Is there a gap in a four-state chain with the moves 20 ↔ 31 and 21 ↔ 23?

Each site of an infinite chain has the states |0⟩, |1⟩, |2⟩, |3⟩, and H = Σhᵢ, where hᵢ acts on 2 consecutive sites as P₁ + P₂ + P₃, with orthogonal projectors on
P₁: |20⟩ − 2|31⟩
P₂: |21⟩ + |23⟩
P₃: |30⟩
Bound Δ, the infimum of the positive spectrum over all finite defects and domain walls between zero-energy states.

All bounds are rounded outwards (lower ones down, upper ones up). The percentage width comes from the printed bounds.

The moves conserve the count N(1) + 2N(2) + N(3). Up to period 3, the repeating patterns on which no term acts are 0, 1, 2, 3, 01, 001 and 011.

Upper bounds. H maps a finite defect in such patterns only to other shapes and positions of it, and any positive level among these is at least Δ. A search of thousands of defects for low levels gave these examples:
- …222 103 000… and …222 303 000… form a closed class, which stays in place. On it 2H = [[3,1], [1,5]]. Here the lowest level is (4 − √2)/2 ≤ 1.293.
- …333 000… cannot move. On it H = 1.
- …222 1 000… and …222 3 000… form a closed class, which stays in place. On it 2H = [[1,1], [1,3]]. Here the lowest level is (2 − √2)/2 ≤ 0.292894.

On 3 sites, h₁+h₂ splits the strings on which it acts into connected classes:
020 031 (and 12 more with this spectrum): [[1,−2], [−2,4]]/5, eigenvalues 0, 1
030 (and 6 more with this spectrum): 1
210 230: [[1,1], [1,3]]/2, characteristic polynomial 2x² − 4x + 1, eigenvalues (2 − √2)/2, (2 + √2)/2
211 220 231: [[5,0,5], [0,2,−4], [5,−4,13]]/10, characteristic polynomial x(5x² − 10x + 3), eigenvalues 0, (5 − √10)/5, (5 + √10)/5

A short certificate, checked exactly, is M = {h₁,h₂} + ΣᵢΣ_P aᵢ(P) Pᵢ ≥ 0, where h = ΣP:
projector | a₁, a₂ | 1 − Σa
P₁ | 0.1, 0.62 | 0.28
P₂ | 0.71, 0.01 | 0.28
P₃ | 0.01, 0.71 | 0.28
The anticommutators have total weight 1 at distance 1, as in H², and farther terms commute and have products ≥ 0. So the translates of M add up to at most H² − 0.28H, and Δ ≥ 0.28. On each class of connected states on which a term acts, M is
020 031 (and 2 more with this spectrum): [[31,−62], [−62,124]]/250, eigenvalues 0, 31/50
021 023 (and 3 more with this spectrum): [[1,1], [1,1]]/200, eigenvalues 0, 1/100
030 (and 2 more with this spectrum): 71/100
200 310 (and 3 more with this spectrum): [[1,−2], [−2,4]]/50, eigenvalues 0, 1/10
210 230: [[71,171], [171,413]]/200, characteristic polynomial 20000x² − 48400x + 41, eigenvalues 0.000847, 2.42
211 220 231: [[355,−200,755], [−200,124,−448], [755,−448,1651]]/1000, characteristic polynomial x(25000x² − 53250x + 603), eigenvalues 0, 0.0114, 2.12
212 232 (and 1 more with this spectrum): [[71,71], [71,71]]/200, eigenvalues 0, 71/100
300 (and 3 more with this spectrum): 1/100

Lower bounds. Let εₘ be the least nonzero level of m consecutive terms with open ends. Terms more than 1 apart commute, so their products are ≥ 0, and ‖h‖ ≤ 1. Squaring the block and adding its translates, as Knabe did, then gives Δ ≥ (mεₘ − 1)/(m − 1). Gosset and Mozgunov's weights j(m + 1 − j) on the terms give (35/32)(ε₅ − 1/7) at m = 5. More flexibly, a semidefinite program makes Σᵢⱼhᵢhⱼ/(m − |i − j|) − γΣhᵢ/m + Y⊗1 − 1⊗Y ≥ 0 on the block, where Y acts on the excited states of m − 1 terms, within each class of strings that they connect. Over all translates Y cancels and only distant products are missing, so H² ≥ γH and Δ ≥ γ.
m | largest matrix | εₘ ≥ | in the class of | Knabe | Gosset–Mozgunov | unknowns in Y | γ | seconds
2 | 3 | 0.2928 | 210 | none | none | 3 | 0.292893 | 0.05
3 | 4 | 0.2928 | 0210 | none | none | – | not run | 0.02
4 | 6 | 0.2928 | 00210 | 0.0570 | 0.110 | – | not run | 0.06
5 | 9 | 0.2928 | 000210 | 0.116 | 0.164 | – | not run | 0.2

What mattered at m = 2. Each version of that inequality is limited by a worst block state (uncertified), whose products at distance 0, 1, … add up to about the best γ, in units of its energy.
version | % of its energy in the leading parts of h | products by distance | γ
Y = 0 | P₂: 50, P₃: 50 | 1.000, −1.414 | none
full | P₂: 50, P₃: 50 | 1.000, −0.707 | 0.292893

So 0.292893 ≤ Δ ≤ 0.292894, a width of under 0.001% of the upper bound.